Casimir inequalities for a spin-(½, 2) Heisenberg strip with two sites, one triangle and two pentagons per cell

Each cell n ∈ ℤ has spins aₙ and bₙ of lengths ½ and 2 (ħ = 1), and

H = Σₙ [aₙ·bₙ + aₙ·bₙ₊₁ + aₙ·aₙ₊₂ + bₙ·aₙ₊₂].

Bound the ground-state energy per cell, e, in exact rationals by adding angular momenta.

Bounds are rounded outwards (lower ones down, upper ones up), but a fraction's decimal after ≈ is rounded to the nearest. The gap and percentages come from the printed bounds, and the one after “at most” is rounded up.

Averaged over n, let x = ⟨aₙ·bₙ⟩, y = ⟨aₙ·bₙ₊₁⟩, z = ⟨aₙ·aₙ₊₂⟩ and u = ⟨bₙ·aₙ₊₂⟩, so that e = x + y + z + u. A block here is two groups of spins, with one coupling inside each and one between them. The pairs in a group of total length A add up to [A(A + 1) − Σs(s + 1)]/2, and groups of lengths A ≥ B have a scalar product in [−B(A + 1), AB]. A block's lowest level is a linear inequality on the means, and a linear program combines these.

Single bonds give x ≥ −3/2, y ≥ −3/2, z ≥ −3/4 and u ≥ −3/2, so e ≥ −3/2 − 3/2 − 3/4 − 3/2 = −21/4 = −5.25.

Blocks of three spins:
- a₁·(b₁ + b₂) ≥ −½×(4 + 1), so x + y ≥ −5/2 (the last optimum had −3).
- With a₁ + a₃ of length 0 or 1, b₁·(a₁ + a₃) + 3 a₁·a₃ is at least 0 − 9/4 = −9/4 or −3 + 3/4 = −9/4, so x + 3z + u ≥ −9/4 (was −21/4).
- a₃·(b₁ + b₃) ≥ −½×(4 + 1), so x + u ≥ −5/2 (was −3).
- a₃·(b₁ + b₄) ≥ −½×(4 + 1), so y + u ≥ −5/2 (was −3).
Then e = (1/2)(x + y) + (1/3)(x + 3z + u) + (1/6)(x + u) + (1/2)(y + u) ≥ −5/4 − 3/4 − 5/12 − 5/4 = −11/3 ≈ −3.6667. An optimal point is x = −5/4, y = −5/4, z = 1/12, u = −5/4.

Blocks of four spins:
- a₃·(b₁ + b₃ + b₄) ≥ −½×(6 + 1), so x + y + u ≥ −7/2 (was −15/4).
Then e = (1/3)(x + y) + (1/3)(x + y + u) + (1/3)(x + 3z + u) + (1/3)(y + u) ≥ −5/6 − 7/6 − 3/4 − 5/6 = −43/12 ≈ −3.5833. An optimal point is x = −1, y = −3/2, z = −1/12, u = −1. Such blocks of five or six gain nothing in x, y, z and u alone.

Bring in the uncoupled p = ⟨bₙ·aₙ₊₁⟩ and q = ⟨bₙ·bₙ₊₁⟩, which must cancel in the end:
- With b₁ + b₂ + a₃ of length ½, 3/2, 5/2, 7/2 or 9/2, 9 a₁·(b₁ + b₂ + a₃) + b₁·b₂ + b₁·a₃ + b₂·a₃ is at least −51/4, −63/4, −71/4, −75/4 or −75/4, so 9x + 9y + 9z + u + p + q ≥ −75/4.
- With b₁ + a₃ of length 3/2 or 5/2, −5 b₂·(b₁ + a₃) + 4 b₁·a₃ is at least −15 − 6 = −21 or −25 + 4 = −21, so 4u − 5p − 5q ≥ −21.
Then e = (5/153)(9x + 9y + 9z + u + p + q) + (8/17)(x + y + u) + (4/17)(x + 3z + u) + (4/17)(y + u) + (1/153)(4u − 5p − 5q) ≥ −125/204 − 28/17 − 9/17 − 10/17 − 7/51 = −239/68 ≈ −3.5147. An optimal point is x = −1, y = −22/17, z = −1/68, u = −41/34, p = −3/17, q = 58/17.

Bring in the uncoupled r = ⟨bₙ·bₙ₊₂⟩ and t = ⟨bₙ·bₙ₊₃⟩, which must cancel in the end:
- With a₁ + a₃ of length 0 or 1, (a₁ + a₃)·(b₁ + b₂) + 5 a₁·a₃ is at least 0 − 15/4 = −15/4 or −5 + 5/4 = −15/4, so x + y + 5z + u + p ≥ −15/4.
- With b₁ + b₃ + b₄ of length 0, 1, 2, 3, 4, 5 or 6, 12 a₃·(b₁ + b₃ + b₄) + b₁·b₃ + b₁·b₄ + b₃·b₄ is at least −9, −20, −24, −27, −29, −30 or −30, so 12x + 12y + 12u + q + r + t ≥ −30.
- Of the 10 choices of length for b₁ + b₂ and a₃ + b₄, −40 (b₁ + b₂)·(a₃ + b₄) + 15 b₁·b₂ + 64 a₃·b₄ is least at (3, 3/2), (4, 3/2) and (4, 5/2), the first giving −180 + 0 − 96 = −276, so 64y − 40u − 40p + 15q − 40r − 40t ≥ −276.
- With a₂ + b₃ of length 3/2 or 5/2, −5 b₁·(a₂ + b₃) + 4 a₂·b₃ is at least −15 − 6 = −21 or −25 + 4 = −21, so 4y − 5p − 5r ≥ −21.
- b₁·b₄ ≤ 2×2, so t ≤ 4.
Then e = (1/7)(x + y + 5z + u + p) + (10/4473)(9x + 9y + 9z + u + p + q) + (31/497)(12x + 12y + 12u + q + r + t) + (44/497)(x + 3z + u) + (3/2485)(64y − 40u − 40p + 15q − 40r − 40t) + (1/355)(4y − 5p − 5r) + (74/4473)(4u − 5p − 5q) − (1/71)t ≥ −15/28 − 125/2982 − 930/497 − 99/497 − 828/2485 − 21/355 − 74/213 − 4/71 = −6847/1988 ≈ −3.4442. An optimal point is x = −131/142, y = −663/497, z = −139/1988, u = −1111/994, p = −13/497, q = 1656/497, r = 1570/497, t = 4.

All two-group blocks of up to six among nine consecutive spins (ordered a₁, b₁, a₂, …), with 16 unknowns, give e ≥ −3.2975 from 16 inequalities, a separate certificate that is not printed. The uncoupled p, q, r and t were picked with hindsight, by trying subsets of the means in this program's certificate.

From above, take products of blocks in which two groups at full length are coupled to their least total spin. The projection theorem gives the moments, and a bond between blocks has their product. Periods of 1, 2, 3 and 4 cells were searched.
- Single spins, repeated every cell: point a₁ up and b₁ down. Then x = −1, y = −1, z = 1/4 and u = −1, so e ≤ −11/4 = −2.75.
- Pairs: nothing lower was found.
- Up to four spins, repeated every four cells: couple b₁ + b₃ (spin 4) with a₃ to total spin 7/2, pointing down, so that, for example, ⟨b₁·a₃⟩ = −5/4, ⟨bᶻ₁⟩ = −35/18 and ⟨aᶻ₃⟩ = 7/18; likewise b₂ + b₄ with a₄, pointing down; point a₁, a₂ up. Then x = (−2×35/36 − 2×5/4)/4 = −10/9, y = (−2×35/36 − 2×245/324)/4 = −70/81, z = 7/36 and u = (−2×5/4 − 2×35/36)/4 = −10/9, so e ≤ −937/324 ≈ −2.8920.

Numerically, weighted clusters of 8 spins certify e ≥ −3.298 (0.6 s for the best cluster tried), and a matrix-product state of bond dimension 32 certifies e ≤ −3.248 (1 s). The gap between the rational bounds −3.2975 (from all two-group blocks) and −937/324 is 0.4055, about 12% of |e| ≈ 3.248. By the numerical bounds, the rational lower bound's own error is at most 13% of that gap.

The matrix-product state has x = −1.139, y = −1.167, z = 0.197, u = −1.140, p = −0.827, q = 3.803, r = 3.783 and t = 3.803 (uncertified). Its excess over −6847/1988 is the sum of each inequality's slack times its multiplier:

inequality | slack | multiplier | product
x + y + 5z + u + p ≥ −15/4 | 0.462 | 1/7 | 0.066
9x + 9y + 9z + u + p + q ≥ −75/4 | 1.605 | 10/4473 | 0.004
12x + 12y + 12u + q + r + t ≥ −30 | 0.037 | 31/497 | 0.002
x + 3z + u ≥ −9/4 | 0.562 | 44/497 | 0.050
64y − 40u − 40p + 15q − 40r − 40t ≥ −276 | 33.597 | 3/2485 | 0.041
4y − 5p − 5r ≥ −21 | 1.552 | 1/355 | 0.004
4u − 5p − 5q ≥ −21 | 1.560 | 74/4473 | 0.026
t ≤ 4 | 0.197 | 1/71 | 0.003

These products, from the rounded means, add up to 0.196.

With coupling J on the u bonds, e = x + y + z + Ju. Keep to coupled pairs. Other blocks then matter too:
- a₁·(b₁ + b₂ + a₃) ≥ −½×(9/2 + 1), so x + y + z ≥ −11/4.
- a₃·(a₁ + b₄ + a₅) ≥ −½×(3 + 1), so y + 2z ≥ −2.
- With a₁ + b₁ of length 3/2 or 5/2, 5 a₃·(a₁ + b₁) + a₁·b₁ is at least −25/4 − 3/2 = −31/4 or −35/4 + 1 = −31/4, so x + 5z + 5u ≥ −31/4.

J | optimal x, y, z, u | e ≥
0 to 1/3 | −1, −3/2, −1/4, −1/2 | −11/4 − (1/2)J
1/3 to 4/3 | −1, −3/2, −1/12, −1 | −31/12 − J
4/3 to 2 | −1, −11/10, 1/20, −7/5 | −41/20 − (7/5)J
2 to 4 | −1, −1, 3/20, −3/2 | −37/20 − (3/2)J